From DQG towards DQG+T1+T2, one inequality at a time: H₂CNSH, (8e, 7o)

The model geometry is planar Cs, with these bond lengths in Å: C–N 1.27; N–S 1.70; C–H1 1.10; C–H2 1.09; S–H3 1.34. Angles: S–N–C 118°, H1–C–N 125°, H2–C–N 117°, H3–S–N 95°. Dihedrals: S–N–C–H1 0°, H3–S–N–C 180°. H is the Coulomb Hamiltonian of 8 electrons in the 7 natural orbitals of a ¹A′ CASSCF/cc-pVDZ solution, with 12 inner orbitals (10 a′, 2 a″) kept full. This finite model is defined by its integrals in double precision, and its lower bounds say nothing about the continuum.

Orbitals (Cs labels; main atomic weights):
1 (a′): on N; N 2s 49%, N 2p 41%
2 (a′): σ(S–H3); S 3p 54%, H3 1s 40%
3 (a′): σ(N–S); N 2p 49%, S 3p 41%
4 (a″): π(C–N); N 2p 53%, C 2p 46%
5 (a″): π*(C–N); C 2p 52%, N 2p 44%
6 (a′): σ*(N–S); S 3p 47%, N 2p 33%
7 (a′): σ*(S–H3); H3 1s 50%, S 3p 36%

The determinant Φ with occupations |2222000⟩ lies at −491.5504 hartree. E is H's lowest singlet eigenvalue, in millihartree (mEh) from there, and −E will be called the correlation energy. Starting from the DQG lower bound, how much does each short violated inequality of type T1 or T2 buy?

Energy bounds are rounded outwards (lower ones down, upper ones up). The gaps and percentages that follow come from the printed numbers.

⟨H⟩ is linear in the one- and two-electron density matrices (the moments), so its minimum under conditions that every state obeys is a lower bound, here certified in interval arithmetic. The minimizing moments are called the optimum. With annihilators a, occupations n = a†a and their total N, ⟨B†B⟩ ≥ 0 for any linear combination B of monomials aa (D), a†a† (Q) or a†a (G). For aaa (T1) or a†aa (T2), the three-electron terms cancel in ⟨B†B + BB†⟩ ≥ 0. The moments are spin-invariant, and obey the sum rules ⟨X(N − 8)⟩ = ⟨XS_z⟩ = 0 for X = 1 or a†a.

Full CI (260 ¹A′ functions) gives a state Ψ with the leading weights |2222000⟩ 0.934, |2220200⟩ 0.035, |2202020⟩ 0.010, |2022002⟩ 0.0091, |2211110⟩ 0.0048, |0222200⟩ 0.0012 and occupations 1.995, 1.979, 1.970, 1.921, 0.082, 0.030, 0.022. Ψ proves E ≤ −78.7562 and is numerically exact, so a lower bound's gap to that is its own slack. DQG gives E ≥ −84.08, a gap of 6.8% of the correlation energy, and DQG+T1+T2 gives E ≥ −78.9295 (0.22%, in 1.8 s). Each step below finds a few monomials that expose a violation in the last optimum, imposes the condition on all their combinations (a small block of its matrix), and minimizes again. Progress is given as a share of the way from DQG to DQG+T1+T2. Moments are uncertified, and those of the DQG optimum include the occupations 1.993, 1.977, 1.967, 1.917, 0.088, 0.035, 0.023.

Step 1. The optimum violates T2 on orbitals 3 [σ(N–S)], 4 [π(C–N)], 5 [π*(C–N)] and 6 [σ*(N–S)]. Take B₁ = a†₅↓a₆↓a₆↑ and B₂ = a†₄↑a₆↑a₃↑ (braces are anticommutators).
rounded mean of | Ψ | DQG
{B₁†, B₁} = (1−n₅↓)n₆↑n₆↓ + n₅↓(1−n₆↑)(1−n₆↓) = n₅↓ − n₅↓n₆↑ − n₅↓n₆↓ + n₆↑n₆↓ | 0.0488 | 0.0487
{B₂†, B₂} = n₃↑(1−n₄↑)n₆↑ + (1−n₃↑)n₄↑(1−n₆↑) | 0.0013 | 0.0000
{B₁†, B₂} = −[n₆↑ + (1−n₆↑)]a†₄↑a†₆↓a₅↓a₃↑ = −a†₄↑a†₆↓a₅↓a₃↑ | −0.0051 | −0.0091
In the last column B₂ has a mean square of about zero, which by Cauchy–Schwarz leaves no room for such a cross term. For B = B₁ + 4B₂, ⟨B†B + BB†⟩ = 0.0487 + 16×0.0000 − 8×0.0091 = −0.0241, against 0.0288 in Ψ. Then E ≥ −84.02, up by 0.06, and 1.2% of the way.

Step 2. The optimum violates T2 on orbitals 3 [σ(N–S)], 4 [π(C–N)], 5 [π*(C–N)] and 6 [σ*(N–S)]. Take B₁ = a†₄↓a₃↓a₃↑ and B₂ = a†₅↑a₆↑a₃↑.
rounded mean of | Ψ | after step 1
{B₁†, B₁} = n₃↑n₃↓(1−n₄↓) + (1−n₃↑)(1−n₃↓)n₄↓ = n₄↓ + n₃↑n₃↓ − n₃↑n₄↓ − n₃↓n₄↓ | 0.0470 | 0.0470
{B₂†, B₂} = n₃↑(1−n₅↑)n₆↑ + (1−n₃↑)n₅↑(1−n₆↑) | 0.0016 | −0.0001
{B₁†, B₂} = [n₃↑ + (1−n₃↑)]a†₃↓a†₅↑a₆↑a₄↓ = a†₃↓a†₅↑a₆↑a₄↓ | 0.0051 | 0.0087
The last column's −0.0001 for B₂ is already impossible, and the cross term makes it worse. For B = B₁ − 4B₂, ⟨B†B + BB†⟩ = 0.0470 − 16×0.0001 − 8×0.0087 = −0.0242, against 0.0318 in Ψ. Then E ≥ −83.89, up by 0.13, and 3.7% of the way.

Step 3. The optimum violates T2 on orbitals 3 [σ(N–S)], 4 [π(C–N)], 5 [π*(C–N)] and 6 [σ*(N–S)]. Take B₁ = a†₃↓a₄↑a₃↑ and B₂ = a†₅↓a₆↑a₃↑.
rounded mean of | Ψ | after step 2
{B₁†, B₁} = n₃↑(1−n₃↓)n₄↑ + (1−n₃↑)n₃↓(1−n₄↑) = n₃↓ − n₃↑n₃↓ + n₃↑n₄↑ − n₃↓n₄↑ | 0.0021 | 0.0022
{B₂†, B₂} = n₃↑(1−n₅↓)n₆↑ + (1−n₃↑)n₅↓(1−n₆↑) | 0.0008 | 0.0000
{B₁†, B₂} = [n₃↑ + (1−n₃↑)]a†₄↑a†₅↓a₆↑a₃↓ = a†₄↑a†₅↓a₆↑a₃↓ | −0.0003 | −0.0018
In the last column B₂ has a mean square of about zero, which by Cauchy–Schwarz leaves no room for such a cross term. For B = B₁ + B₂, ⟨B†B + BB†⟩ = 0.0022 + 0.0000 − 2×0.0018 = −0.0014, against 0.0023 in Ψ. Then E ≥ −83.86, up by 0.03, and 4.3% of the way.

Step 4. The optimum violates T1 on orbitals 1 [on N], 2 [σ(S–H3)], 3 [σ(N–S)], 6 [σ*(N–S)] and 7 [σ*(S–H3)]. Take B₁ = a₆↑a₂↑a₁↑ and B₂ = a₇↑a₃↑a₂↑.
rounded mean of | Ψ | after step 3
{B₁†, B₁} = n₁↑n₂↑n₆↑ + (1−n₁↑)(1−n₂↑)(1−n₆↑) = 1 − n₁↑ − n₂↑ − n₆↑ + n₁↑n₂↑ + n₁↑n₆↑ + n₂↑n₆↑ | 0.0141 | 0.0139
{B₂†, B₂} = n₂↑n₃↑n₇↑ + (1−n₂↑)(1−n₃↑)(1−n₇↑) | 0.0004 | 0.0001
{B₁†, B₂} = −[n₂↑ + (1−n₂↑)]a†₁↑a†₆↑a₇↑a₃↑ = −a†₁↑a†₆↑a₇↑a₃↑ | 0.0020 | 0.0036
In the last column the cross term's size exceeds the Cauchy–Schwarz limit √(0.0139×0.0001) = 0.0012. For B = B₁ − 3B₂, ⟨B†B + BB†⟩ = 0.0139 + 9×0.0001 − 6×0.0036 = −0.0068, against 0.0057 in Ψ. Then E ≥ −83.80, up by 0.06, and 5.4% of the way.

Step 5. The optimum violates T2 on orbitals 2 [σ(S–H3)], 3 [σ(N–S)] and 7 [σ*(S–H3)]. Take B₁ = a†₂↓a₇↓a₃↑ and B₂ = a†₃↓a₇↓a₂↑.
rounded mean of | Ψ | after step 4
{B₁†, B₁} = (1−n₂↓)n₃↑n₇↓ + n₂↓(1−n₃↑)(1−n₇↓) = n₂↓ − n₂↓n₃↑ − n₂↓n₇↓ + n₃↑n₇↓ | 0.0233 | 0.0203
{B₂†, B₂} = n₂↑(1−n₃↓)n₇↓ + (1−n₂↑)n₃↓(1−n₇↓) | 0.0004 | −0.0002
{B₁†, B₂} = −[n₇↓ + (1−n₇↓)]a†₃↑a†₃↓a₂↓a₂↑ = −a†₃↑a†₃↓a₂↓a₂↑ | −0.0015 | −0.0044
The last column's −0.0002 for B₂ is already impossible, and the cross term makes it worse. For B = B₁ + 3B₂, ⟨B†B + BB†⟩ = 0.0203 − 9×0.0002 − 6×0.0044 = −0.0079, against 0.0179 in Ψ. Then E ≥ −83.73, up by 0.07, and 6.8% of the way.

Step 6. The optimum violates T1 on orbitals 2 [σ(S–H3)], 3 [σ(N–S)], 4 [π(C–N)] and 7 [σ*(S–H3)]. Take B₁ = a₇↓a₄↑a₃↑ and B₂ = a₇↓a₄↑a₂↑.
rounded mean of | Ψ | after step 5
{B₁†, B₁} = n₃↑n₄↑n₇↓ + (1−n₃↑)(1−n₄↑)(1−n₇↓) = 1 − n₃↑ − n₄↑ − n₇↓ + n₃↑n₄↑ + n₃↑n₇↓ + n₄↑n₇↓ | 0.0109 | 0.0072
{B₂†, B₂} = n₂↑n₄↑n₇↓ + (1−n₂↑)(1−n₄↑)(1−n₇↓) | 0.0009 | 0.0003
{B₁†, B₂} = [n₄↑n₇↓ − (1−n₄↑)(1−n₇↓)]a†₃↑a₂↑ = −(1 − n₄↑ − n₇↓)a†₃↑a₂↑ | 0.0020 | 0.0034
In the last column the cross term's size exceeds the Cauchy–Schwarz limit √(0.0072×0.0003) = 0.0015. For B = B₁ − 2B₂, ⟨B†B + BB†⟩ = 0.0072 + 4×0.0003 − 4×0.0034 = −0.0052, against 0.0065 in Ψ. Then E ≥ −83.70, up by 0.03, and 7.4% of the way.

Step 7. The optimum violates T1 on orbitals 2 [σ(S–H3)], 3 [σ(N–S)], 6 [σ*(N–S)] and 7 [σ*(S–H3)]. Take B₁ = a₆↓a₆↑a₂↑ and B₂ = a₇↓a₆↑a₃↑.
rounded mean of | Ψ | after step 6
{B₁†, B₁} = n₂↑n₆↑n₆↓ + (1−n₂↑)(1−n₆↑)(1−n₆↓) = 1 − n₂↑ − n₆↑ − n₆↓ + n₂↑n₆↑ + n₂↑n₆↓ + n₆↑n₆↓ | 0.0216 | 0.0197
{B₂†, B₂} = n₃↑n₆↑n₇↓ + (1−n₃↑)(1−n₆↑)(1−n₇↓) | 0.0005 | −0.0003
{B₁†, B₂} = [n₆↑ + (1−n₆↑)]a†₂↑a†₆↓a₇↓a₃↑ = a†₂↑a†₆↓a₇↓a₃↑ | −0.0016 | −0.0041
The last column's −0.0003 for B₂ is already impossible, and the cross term makes it worse. For B = B₁ + 3B₂, ⟨B†B + BB†⟩ = 0.0197 − 9×0.0003 − 6×0.0041 = −0.0076, against 0.0165 in Ψ. Then E ≥ −83.66, up by 0.04, and 8.2% of the way.

Step 8. The optimum violates T2 on orbitals 3 [σ(N–S)], 4 [π(C–N)], 5 [π*(C–N)] and 6 [σ*(N–S)]. Take B₁ = a†₅↓a₆↑a₄↑ and B₂ = a†₆↓a₆↑a₃↑.
rounded mean of | Ψ | after step 7
{B₁†, B₁} = n₄↑(1−n₅↓)n₆↑ + (1−n₄↑)n₅↓(1−n₆↑) = n₅↓ − n₄↑n₅↓ + n₄↑n₆↑ − n₅↓n₆↑ | 0.0477 | 0.0473
{B₂†, B₂} = n₃↑n₆↑(1−n₆↓) + (1−n₃↑)(1−n₆↑)n₆↓ | 0.0010 | 0.0004
{B₁†, B₂} = −[n₆↑ + (1−n₆↑)]a†₄↑a†₆↓a₅↓a₃↑ = −a†₄↑a†₆↓a₅↓a₃↑ | −0.0051 | −0.0074
In the last column the cross term's size exceeds the Cauchy–Schwarz limit √(0.0473×0.0004) = 0.0043. For B = B₁ + 5B₂, ⟨B†B + BB†⟩ = 0.0473 + 25×0.0004 − 10×0.0074 = −0.0167, against 0.0217 in Ψ. Then E ≥ −83.62, up by 0.04, and 8.9% of the way.

Some later steps, taken in the same way:
step | type | the block's lowest eigenvalue | E ≥ | of the way | gap over −E
10 | T1 | −0.00061 | −83.51 | 11% | 6.0%
15 | T2 | −0.0011 | −83.14 | 18% | 5.6%
20 | T2 | −0.00049 | −83.03 | 20% | 5.4%
30 | T2 | −0.00037 | −82.65 | 28% | 4.9%
40 | T2 | −0.00047 | −82.53 | 30% | 4.8%

At step 10, withdrawing the block of step 1, 2, 3, 4, 5, 6, 7 or 8 would cost 0.10, 0.04, 0.05, 0.09, 0.06, 0.03, 0.01 or 0.07 mEh. After step 40, the whole matrices still have an eigenvalue of −0.0033 in T1 and −0.0047 in T2.